A lower bound worked in full for formyl cyanide (NCCHO) with C1–O at 2.4 Å, (4e, 4o)

The model geometry is planar Cs, with these bond lengths in Å: C1–O 1.19; C1–C2 1.45; C2–N 1.14; C1–H 1.12. Angles: C1–C2–N 180°, O–C1–C2 127°, H–C1–C2 110°. From there C1–O is set to 2.4 Å, the pieces moving rigidly. H is the Coulomb Hamiltonian of 4 electrons in the 4 natural orbitals of a ¹A′ CASSCF/cc-pVDZ solution, with 12 inner orbitals (11 a′, 1 a″) kept full.

Orbitals (Cs labels; main atomic weights):
1 (a′): σ(C1–O); O 2p 53%, C1 2p 33%
2 (a″): π(C1–O); O 2p 53%, C1 2p 44%
3 (a″): π*(C1–O); C1 2p 48%, O 2p 48%
4 (a′): σ*(C1–O); O 2p 47%, C1 2p 35%

With E_pq = Σ_σ a†_pσ a_qσ, and leaving out the constant energy of the nuclei and inner orbitals, H = Σ h_pq E_pq + ½ Σ (pq|rs)(E_pq E_rs − δ_qr E_ps). The integrals below, rounded to whole millihartrees (mEh), define this finite model, whose lower bounds say nothing about the continuum. Those not related to them by permutation symmetry are zero.
h₁₁ = −1769, h₂₂ = −1613, h₃₃ = −1574, h₄₄ = −1663, h₁₄ = 175, h₂₃ = 273
(11|11) = 488, (22|22) = 439, (33|33) = 443, (44|44) = 515, (11|22) = 421, (11|33) = 419, (11|44) = 497, (22|33) = 440, (22|44) = 435, (33|44) = 435
(12|12) = 23, (13|13) = 20, (14|14) = 231, (23|23) = 237, (24|24) = 23, (34|34) = 25
(11|14) = −55, (11|23) = −75, (12|13) = 1, (12|24) = 1, (12|34) = 23, (13|24) = 21, (13|34) = 2, (14|22) = −59, (14|23) = 196, (14|33) = −47, (14|44) = −52, (22|23) = −84, (23|33) = −68, (23|44) = −70, (24|34) = 2

Enclose its lowest singlet energy E by a trial state and a certificate short enough to check.

Energy bounds are rounded outwards (lower ones down, upper ones up), and floors on eigenvalues and the certificate's constant are rounded down. Gaps come from the printed energies.

The determinant Φ with occupations |2200⟩ has E₀ = 2h₁₁ + 2h₂₂ + (11|11) + (22|22) + 4(11|22) − 2(12|12) = −4199. These orthogonal functions have its spin:
E₃₂²Φ/2, with coupling to Φ (23|23) = 237, lies −2h₂₂ + 2h₃₃ − (22|22) + (33|33) − 4(11|22) + 4(11|33) + 2(12|12) − 2(13|13) = 80 above it
E₄₁²Φ/2, with coupling to Φ (14|14) = 231, lies −2h₁₁ + 2h₄₄ − (11|11) + (44|44) − 4(11|22) + 4(22|44) + 2(12|12) − 2(24|24) = 295 above it
E₃₁²E₄₂²Φ/4, with coupling to Φ 0
E₃₁E₄₂Φ, with squared norm 4 and coupling to Φ 4(13|24) − 2(14|23) = −308
On Φ and these, H − E₀ has the lower triangle [0; 237, 80; 231, 0, 295; 0, 231, 237, 373; −308, −438, −438, −308, 48]. The coefficients 1, −1.05, −0.69, 0.47, −0.22 give E ≤ −4199 − 1020.9452/2.9931 ≤ −4540.09. Full CI, which is numerically exact, gives E ≤ −4559.277, so the correlation energy E₀ − E is 360.277 mEh.

On 4 electrons, H is a sum over pairs of K = (h + h′)/3 + v, where h and h′ act on the pair's two electrons and v is their repulsion. A singlet has on average 3 singlet and 3 triplet pairs. Each costs at least K's lowest eigenvalue for its spin (the D condition). The normalized pair 11 has 2×(−1769)/3 + 488 = −691.3, and 12 has (−1769 − 1613)/3 + 421 ± 23. Here are K's blocks, as rounded lower triangles, each with a floor on its eigenvalues that was proved by exact elimination.
Singlet 11, 14, 22, 23, 33, 44: [−691.3; 4.7, −416.0; 23.0, 1.4, −636.3; 1.4, 44.0, 9.9, −385.3; 20.0, 2.8, 237.0, 32.5, −606.3; 231.0, 9.0, 23.0, 2.8, 25.0, −593.7] ≥ −879.0
Singlet 12, 13, 24, 34: [−683.3; 17.0, −675.3; 0.3, 219.0, −634.0; 217.0, 13.3, 23.0, −619.0] ≥ −885.9
Triplet 12, 13, 24, 34: [−729.3; 15.0, −715.3; 1.7, −173.0, −680.0; −175.0, −9.3, 19.0, −669.0] ≥ −887.7
Triplet 14, 23: [−878.0; 2.0, −859.3] ≥ −878.3
So E ≥ −3×885.9 − 3×887.7 = −5320.8, a gap of 211% of the correlation energy.

Holes give the Q condition. The full shell has the Fock elements F₁₁ = −1769 + 488 + 2×421 − 23 + 2×419 − 20 + 2×497 − 231 = 1119, F₂₂ = −1613 + 439 + 2×421 − 23 + 2×440 − 237 + 2×435 − 23 = 1135, F₃₃ = −1574 + 443 + 2×419 − 20 + 2×440 − 237 + 2×435 − 25 = 1175, F₄₄ = −1663 + 515 + 2×497 − 231 + 2×435 − 23 + 2×435 − 25 = 1307, F₁₄ = −147 and F₂₃ = −172, and the energy tr(h + F) = −1883. Its 4 holes have −F for h and the same repulsion, and form 3 singlet and 3 triplet pairs.
Singlet 11, 14, 22, 23, 33, 44: [−258.0; −8.5, −80.7; 23.0, 1.4, −317.7; 1.4, 44.0, −37.7, −93.0; 20.0, 2.8, 237.0, −15.1, −340.3; 231.0, −4.2, 23.0, 2.8, 25.0, −356.3] ≥ −567.1
Singlet 12, 13, 24, 34: [−307.3; −16.7, −325.7; −9.0, 219.0, −356.0; 217.0, 4.0, −10.7, −367.3] ≥ −569.8
Triplet 12, 13, 24, 34: [−353.3; −18.7, −365.7; 11.0, −173.0, −402.0; −175.0, 0, −14.7, −417.3] ≥ −572.1
Triplet 14, 23: [−542.7; 2.0, −567.0] ≥ −567.2
So E ≥ −1883 − 3×569.8 − 3×572.1 = −5308.7, a gap of 208%.

Subtracting squares first does better. Let γ_pq = ⟨E_pq⟩ and Γ_pq,rs = Σ_στ ⟨a†_pσ a†_qτ a_sτ a_rσ⟩ = Γ_qp,sr = Γ_rs,pq in a real state, so that ⟨H⟩ = Σ h_pq γ_pq + ½ Σ (pr|qs) Γ_pq,rs. ‖B‖² is ⟨B†B⟩ summed over any spin components, P†_pq = a†_p↑a†_q↓ + a†_q↑a†_p↓ (one term if p = q), and σ_pq = a†_p σ a_q with Pauli's matrices.
s₁ = ‖E₁₄ + 0.74E₂₃ + 0.72E₃₂ + 0.6E₄₁‖² = 0.36γ₁₁ + 0.5184γ₂₂ + 0.5476γ₃₃ + γ₄₄ + 1.36Γ₁₄,₄₁ + 1.066Γ₂₃,₃₂ + 1.2Γ₁₁,₄₄ + 2.328Γ₁₂,₄₃ + 2.344Γ₁₃,₄₂ + 1.0656Γ₂₂,₃₃
s₂ = ‖P†₂₃ − 0.79P†₂₂ − 0.62P†₃₃‖² = 3.0085 − 1.6241γ₂₂ − 1.3844γ₃₃ + 2.82γ₂₃ + 0.31205Γ₂₂,₂₂ + Γ₂₃,₂₃ + Γ₂₃,₃₂ + 0.1922Γ₃₃,₃₃ − 1.58Γ₂₂,₂₃ + 0.4898Γ₂₂,₃₃ − 1.24Γ₂₃,₃₃
s₃ = ‖E₁₄ + 0.59E₄₁ + 0.5E₃₃ − 0.15E₂₂‖² = 0.3481γ₁₁ + 0.0225γ₂₂ + 0.25γ₃₃ + γ₄₄ + 1.3481Γ₁₄,₄₁ + 0.0225Γ₂₂,₂₂ − 0.15Γ₂₃,₂₃ + 0.25Γ₃₃,₃₃ + 1.18Γ₁₁,₄₄ − 0.477Γ₁₂,₄₂ + 1.59Γ₁₃,₄₃
s₄ = ‖σ₁₁ − 0.96σ₂₂ − 0.7σ₄₄ + 0.66σ₃₃‖² = 3γ₁₁ + 2.7648γ₂₂ + 1.3068γ₃₃ + 1.47γ₄₄ − 3Γ₁₁,₁₁ + 1.92Γ₁₂,₁₂ + 3.84Γ₁₂,₂₁ − 1.32Γ₁₃,₁₃ − 2.64Γ₁₃,₃₁ + 1.4Γ₁₄,₁₄ + 2.8Γ₁₄,₄₁ − 2.7648Γ₂₂,₂₂ + 1.2672Γ₂₃,₂₃ + 2.5344Γ₂₃,₃₂ − 1.344Γ₂₄,₂₄ − 2.688Γ₂₄,₄₂ − 1.3068Γ₃₃,₃₃ + 0.924Γ₃₄,₃₄ + 1.848Γ₃₄,₄₃ − 1.47Γ₄₄,₄₄
s₅ = ‖P†₁₁ + 0.76P†₂₂‖² = 1.5776 − γ₁₁ − 0.5776γ₂₂ + 0.5Γ₁₁,₁₁ + 0.2888Γ₂₂,₂₂ + 0.76Γ₁₁,₂₂

In ⟨H⟩ − 151s₁ − 31.8s₂ − 17s₃ − 0.9s₄ − 3.3s₅, these coefficients change:
constant: −3.0085×31.8 − 1.5776×3.3 ≥ −100.88
γ₁₁: −1769 − 0.36×151 − 0.3481×17 − 3×0.9 + 3.3 ≈ −1828.68
γ₂₂: −1613 − 0.5184×151 + 1.6241×31.8 − 0.0225×17 − 2.7648×0.9 + 0.5776×3.3 ≈ −1640.6
γ₃₃: −1574 − 0.5476×151 + 1.3844×31.8 − 0.25×17 − 1.3068×0.9 ≈ −1618.09
γ₄₄: −1663 − 151 − 17 − 1.47×0.9 ≈ −1832.32
γ₂₃: 546 − 2.82×31.8 ≈ 456.32
Γ₁₁,₁₁: 244 + 3×0.9 − 0.5×3.3 = 245.05
Γ₁₂,₁₂: 421 − 1.92×0.9 ≈ 419.27
Γ₁₂,₂₁: 23 − 3.84×0.9 ≈ 19.54
Γ₁₃,₁₃: 419 + 1.32×0.9 ≈ 420.19
Γ₁₃,₃₁: 20 + 2.64×0.9 ≈ 22.38
Γ₁₄,₁₄: 497 − 1.4×0.9 = 495.74
Γ₁₄,₄₁: 231 − 1.36×151 − 1.3481×17 − 2.8×0.9 ≈ 0.2
Γ₂₂,₂₂: 219.5 − 0.31205×31.8 − 0.0225×17 + 2.7648×0.9 − 0.2888×3.3 ≈ 210.73
Γ₂₃,₂₃: 440 − 31.8 + 0.15×17 − 1.2672×0.9 ≈ 409.61
Γ₂₃,₃₂: 237 − 1.066×151 − 31.8 − 2.5344×0.9 ≈ 41.95
Γ₂₄,₂₄: 435 + 1.344×0.9 ≈ 436.21
Γ₂₄,₄₂: 23 + 2.688×0.9 ≈ 25.42
Γ₃₃,₃₃: 221.5 − 0.1922×31.8 − 0.25×17 + 1.3068×0.9 ≈ 212.31
Γ₃₄,₃₄: 435 − 0.924×0.9 ≈ 434.17
Γ₃₄,₄₃: 25 − 1.848×0.9 ≈ 23.34
Γ₄₄,₄₄: 257.5 + 1.47×0.9 ≈ 258.82
Γ₁₁,₂₂: 23 − 0.76×3.3 ≈ 20.49
Γ₁₁,₄₄: 231 − 1.2×151 − 1.18×17 = 29.74
Γ₁₂,₄₂: −118 + 0.477×17 ≈ −109.89
Γ₁₂,₄₃: 392 − 2.328×151 ≈ 40.47
Γ₁₃,₄₂: 392 − 2.344×151 ≈ 38.06
Γ₁₃,₄₃: −94 − 1.59×17 = −121.03
Γ₂₂,₂₃: −168 + 1.58×31.8 ≈ −117.76
Γ₂₂,₃₃: 237 − 1.0656×151 − 0.4898×31.8 ≈ 60.52
Γ₂₃,₃₃: −136 + 1.24×31.8 ≈ −96.57
Sharing each, unrounded, among its equal moments gives new integrals, and a new K.
Singlet 11, 14, 22, 23, 33, 44: [−729.02; 4.71, −724.39; 20.49, 1.41, −672.27; 1.41, 44.00, 24.29, −634.67; 20.00, 2.83, 60.52, 39.27, −654.10; 29.74, 8.96, 23.00, 2.83, 25.00, −703.90] ≥ −749.09
Singlet 12, 13, 24, 34: [−717.61; 2.05, −706.36; 4.39, 42.03, −696.01; 41.24, −0.18, 8.05, −692.63] ≥ −749.10
Triplet 12, 13, 24, 34: [−756.70; 0.05, −751.11; −2.39, 3.97, −746.85; 0.76, 4.18, 4.05, −739.31] ≥ −757.51
Triplet 14, 23: [−724.80; 2.00, −718.57] ≥ −725.39
So E ≥ −100.88 − 3×749.10 − 3×757.51 = −4620.71, a gap of 17%, and with the short trial state −4620.71 ≤ E ≤ −4540.09.

What each square buys, with the weights optimized afresh each time:
square | E ≥ with those up to it | E ≥ with all but it
s₁ | −4666.9 | −5286
s₂ | −4648.4 | −4658.9
s₃ | −4624.0 | −4634.6
s₄ | −4620.7 | −4624.0
s₅ | −4620.6 | −4620.7

A semidefinite program over all squares of aa, a†a† and a†a (DQG) certifies −4563.90 (a gap of 1.3%, in 0.07 s). Adding T1 and T2′, the sums of two squares of cubic operators whose three-electron terms cancel, gives −4559.522 (a gap of 0.068%, in 0.2 s).